Certified correlations of the spin-(½, 1) Heisenberg two-leg ladder

Each cell n ∈ ℤ has spins aₙ and bₙ of lengths ½ and 1 (ħ = 1), and

H = Σₙ [−aₙ·aₙ₊₁ − bₙ·bₙ₊₁ + aₙ·bₙ].

Bound the mean of O = bₙ·aₙ₊₁, averaged over n, in every ground state, and then other correlations.

Bounds are rounded outwards (lower ones down, upper ones up). Widths come from the printed bounds.

The spectrum of O runs from −1 to 0.5. A matrix-product state of bond dimension χ = 48 has energy at most U = −1.9616 per cell. A ground state of H is a trial state for H + tΣₙO, so if that operator's energy is at least L(t), then t⟨O⟩ ≥ L(t) − U.

For t = 0.5, that operator is the sum of the translates of

K = −a₂·a₃ + 0.17 b₁·b₂ − 1.17 b₂·b₃ + 0.79 a₂·b₂ + 0.21 a₃·b₃ + 0.53 b₁·a₂ − 0.03 b₂·a₃.

The lowest sectors of K begin at −2.197 for total spin 0, −2.300 for 1 and −2.3054 for 2. So ⟨O⟩ ≥ (−2.306 + 1.9616)/0.5 ≥ −0.689.

For t = −0.5, take

K = −a₁·a₂ − b₁·b₂ + 0.8 a₁·b₁ + 0.2 a₂·b₂ − 0.5 b₁·a₂.

The sectors of K begin at (13 − 3√17)/8 ≈ 0.079 for total spin 0, −1.764 for 1, −1.718 for 2 and −1 for 3. So ⟨O⟩ ≤ (−1.764 + 1.9616)/(−0.5) ≤ −0.395.

Averaged over translations, any state's density matrix on the consecutive sites a₁, b₁, a₂, b₂, a₃, b₃, a₄, b₄, a₅ (written a₁…a₅) has equal marginals on its first and last seven spins. Minimizing the energy over all such matrices, at round values of t picked with hindsight from the optimization below, gives:

t | L(t) | ⟨O⟩
−1 | −1.570 | ≤ −0.391
−0.5 | −1.737 | ≤ −0.449
−0.2 | −1.8728 | ≤ −0.444
0.2 | −2.0852 | ≥ −0.618
0.5 | −2.265 | ≥ −0.607
1 | −2.598 | ≥ −0.637

With t optimized for each side, and shown rounded, the interval closes as follows. Each row rests on separate certificates, which are not printed. Widths are fractions of the operator's spectral range.

best cluster tried of each length, by L(0) | L(0) | best t (lower, upper) | ⟨O⟩ | width | time
a₁…b₂ | −2.056 | 1.38, −0.666 | −0.783 to −0.414 | 25% | 0.09 s
b₁…b₃ | −2.001 | 0.6404, −0.549 | −0.684 to −0.419 | 18% | 0.1 s
b₁…a₄ | −2.001 | 0.70, −0.52 | −0.675 to −0.426 | 17% | 0.1 s
b₁…b₄ | −1.980 | 0.44, −0.389 | −0.620 to −0.448 | 11% | 0.3 s
a₁…b₄ | −1.980 | 0.44, −0.396 | −0.620 to −0.448 | 11% | 0.8 s
a₁…a₅ | −1.975 | 0.372, −0.34 | −0.604 to −0.455 | 9.9% | 5 s

Without any U, a₁…a₅ allows −1 to 0.5; with U = −1.74999 (χ = 1), −0.804 to −0.182; with U = −1.92 (χ = 2), −0.676 to −0.373; with U = −1.95879 (χ = 4), −0.611 to −0.447.

The same method bounds other means. The last two columns, from the density matrix that gives L(0) and from the trial state, are uncertified.

operator | spectral range | proved on a₁…a₅ | width | at L(0) | trial state
aₙ·aₙ₊₁ | 1 | 0.199 to 0.238 | 3.9% | 0.221 | 0.217
bₙ·bₙ₊₁ | 3 | 0.898 to 0.978 | 2.7% | 0.945 | 0.931
aₙ·bₙ | 1.5 | −0.863 to −0.746 | 7.8% | −0.808 | −0.814
bₙ·aₙ₊₁ | 1.5 | −0.604 to −0.455 | 9.9% | −0.531 | −0.521
bₙ·aₙ₊₂ | 1.5 | −0.545 to −0.359 | 12% | −0.459 | −0.417
aₙ·aₙ₊₂ | 1 | 0.155 to 0.229 | 7.4% | 0.196 | 0.185
bₙ·bₙ₊₂ | 3 | 0.821 to 0.964 | 4.8% | 0.907 | 0.864
bₙ·aₙ₊₃ | 1.5 | −0.572 to −0.293 | 19% | −0.453 | −0.370
aₙ·aₙ₊₃ | 1 | 0.104 to 0.234 | 13% | 0.179 | 0.164

These averages over n have consequences. The spins aₙ and bₙ are entangled for at least some n, as −0.746 < −0.5, the limit for separable states.